Cutting a 12-site piece of the triangular lattice into fragments: lower bounds in the attractive Hubbard model

The sites, with one orbital each, lie on a triangular grid:

   1
 2   3   4       5
   6       7   8   9
        10  11
          12

The 17 nearest-neighbour bonds are 1–2–3–4, 7–8–9, 10–11–12, 1–3, 2–6, 3–6, 4–7, 5–8, 5–9, 7–10, 7–11, 8–11 and 10–12. The Hamiltonian is H = −t Σ hᵢⱼ + U Σ nᵢ↑nᵢ↓, where hᵢⱼ = Σσ (c†ᵢσ cⱼσ + h.c.) hops along a bond. Here t = −1 and U = −4, so energies are in units of |t|.

We bound E₀, the lowest energy of this finite lattice model with 14 electrons, using interacting pieces of at most five sites.

Bounds are rounded outwards (lower ones down, upper ones up). Gaps and percentages come from the printed numbers.

From above, the best determinant found gives −35.250 and a Lanczos vector of spin 0 over 627,264 determinants gives E₀ ≤ −36.866, with a hopping energy of −14.4. For a lower bound, put xᵢ = nᵢ − 1 and qᵢ = xᵢ²/2. Since Σxᵢ = 2, the on-site terms equal −4Σqᵢ − 4, and any multiple μ(Σxᵢ − 2) can be subtracted. If H is cut into pieces, E₀ is at least the sum of their lowest eigenvalues, each taken over all electron numbers N and spins S (Anderson's bound).

Start with the stars (a site and its neighbours). A piece that lies inside a larger one is dropped. Each term is shared equally among those of the five pieces that contain it. Here μ = 0, which leaves a constant of −4.

piece | how many | N, S | energy ≥
h₁₂ + h₁₃ + h₂₃ + h₂₆ + h₃₆ + (1/2)h₃₄ − 4(q₁ + q₂ + q₆) − 2q₃ − (4/3)q₄ | 1 | 6, 0 | −10.867
(1/2)(h₃₄ + h₄₇) − 2q₃ − (4/3)q₄ − q₇ | 1 | 2, 0 or 4, 0 | −2.943
(1/2)(h₄₇ + h₇,₁₀ + h₁₀,₁₁) + (1/3)(h₇₈ + h₇,₁₁ + h₈,₁₁) − (4/3)(q₄ + q₈ + q₁₁) − q₇ − 2q₁₀ | 1 | 6, 0 | −5.026
h₅₈ + h₅₉ + h₈₉ + (1/3)(h₇₈ + h₇,₁₁ + h₈,₁₁) − 4(q₅ + q₉) − q₇ − (4/3)(q₈ + q₁₁) | 1 | 6, 0 | −8.633
(1/3)(h₇₈ + h₇,₁₁ + h₈,₁₁) + (1/2)(h₇,₁₀ + h₁₀,₁₁) + h₁₀,₁₂ + h₁₁,₁₂ − q₇ − (4/3)(q₈ + q₁₁) − 2q₁₀ − 4q₁₂ | 1 | 6, 0 | −7.381

So E₀ ≥ −4 − 10.867 − 2.943 − 5.026 − 8.633 − 7.381 = −38.850. The pieces' ground states disagree: ⟨h₇,₁₁⟩ is −1.50 in {5, 7, 8, 9, 11} but −0.54 in {7, 8, 10, 11, 12} (the symmetry-averaged trial state has −0.73), and ⟨q₃⟩ is 0.328 in {1, 2, 3, 4, 6} but 0.438 in {3, 4, 7} (the trial state has 0.369). Moving a little of a term to the piece where it contributes the higher energy raises the sum.

The next table tunes the shares, then adds a free-electron piece that spans the whole graph (its minimum is −Σ|one-electron levels|), and then lets overlapping pieces trade terms Sᵢ·Sⱼ, xᵢxⱼ and longer hops that cancel in the sum. Each entry has its own tuned μ.

pieces | how many | sites in each | equal | tuned | free piece | trades | gap/hopping energy | seconds
bonds | 17 | 2 | −49.94 | −49.03 | −42.18 | −42.18 | 37% | 1.0
stars | 5 | 3–5 | −38.84 | −37.47 | −37.47 | −37.43 | 3.9% | 2.1
connected triples | 24 | 3 | −43.76 | −41.33 | −40.14 | −39.78 | 20% | 3.5
connected sets of four | 32 | 4 | −42.60 | −38.46 | −38.45 | −38.22 | 9.4% | 12

For the stars, the three steps remove 69%, 0% and 2% of the equal shares' gap.

Here is a whole certificate on the stars, with the shares from the column “tuned” rounded. Here μ = −0.06, which leaves a constant of −4.12. A piece's slack is its mean in the trial state less its bound.

piece | copies | N, S | energy ≥ | slack
h₁₂ + h₁₃ + h₂₃ + h₂₆ + h₃₆ + 0.65h₃₄ − 4(q₁ + q₂ + q₆) − 4.11q₃ + 0.25q₄ + 0.06(x₁ + x₂ + x₆) + 0.08x₃ − 0.06x₄ | 1 | 5, 1/2 | −10.876 | 0.052
0.35h₃₄ + 0.38h₄₇ + 0.11q₃ − 3.17q₄ − 0.21q₇ − 0.02x₃ + 0.13x₄ + 0.03x₇ | 1 | 2, 0 | −2.158 | 0.139
0.62h₄₇ + 0.43h₇₈ + 0.32h₇,₁₀ + 0.44h₇,₁₁ + 0.03(h₈,₁₁ + h₁₀,₁₁) − 1.08q₄ − 3.53q₇ + 0.02q₈ − 0.03q₁₀ − 0.16q₁₁ − 0.01(x₄ + x₁₀) + 0.04x₇ + 0.01(x₈ + x₁₁) | 1 | 6, 0 | −3.461 | 0.216
h₅₈ + h₅₉ + h₈₉ + 0.5h₇₈ − 0.07h₇,₁₁ + 0.43h₈,₁₁ − 4(q₅ + q₉) − 4.09q₈ + 0.06(x₅ + x₉) − 0.07x₇ + 0.09x₈ − 0.06x₁₁ | 1 | 6, 0 | −8.247 | 0.073
0.07h₇₈ + 0.68h₇,₁₀ + 0.63h₇,₁₁ + 0.54h₈,₁₁ + 0.97h₁₀,₁₁ + h₁₀,₁₂ + h₁₁,₁₂ − 0.26q₇ + 0.07q₈ − 3.97q₁₀ − 3.84q₁₁ − 4q₁₂ + 0.06(x₇ + x₁₂) − 0.04x₈ + 0.07x₁₀ + 0.11x₁₁ | 1 | 6, 0 | −8.634 | 0.149

So E₀ ≥ −4.12 − 10.876 − 2.158 − 3.461 − 8.247 − 8.634 = −37.496. The slacks add up to 0.629, which is this certificate's gap up to rounding, and 34% of that lies in the piece on {4, 7, 8, 10, 11}. The best entry in the table of all the cuts gives −37.43 ≤ E₀ ≤ −36.866.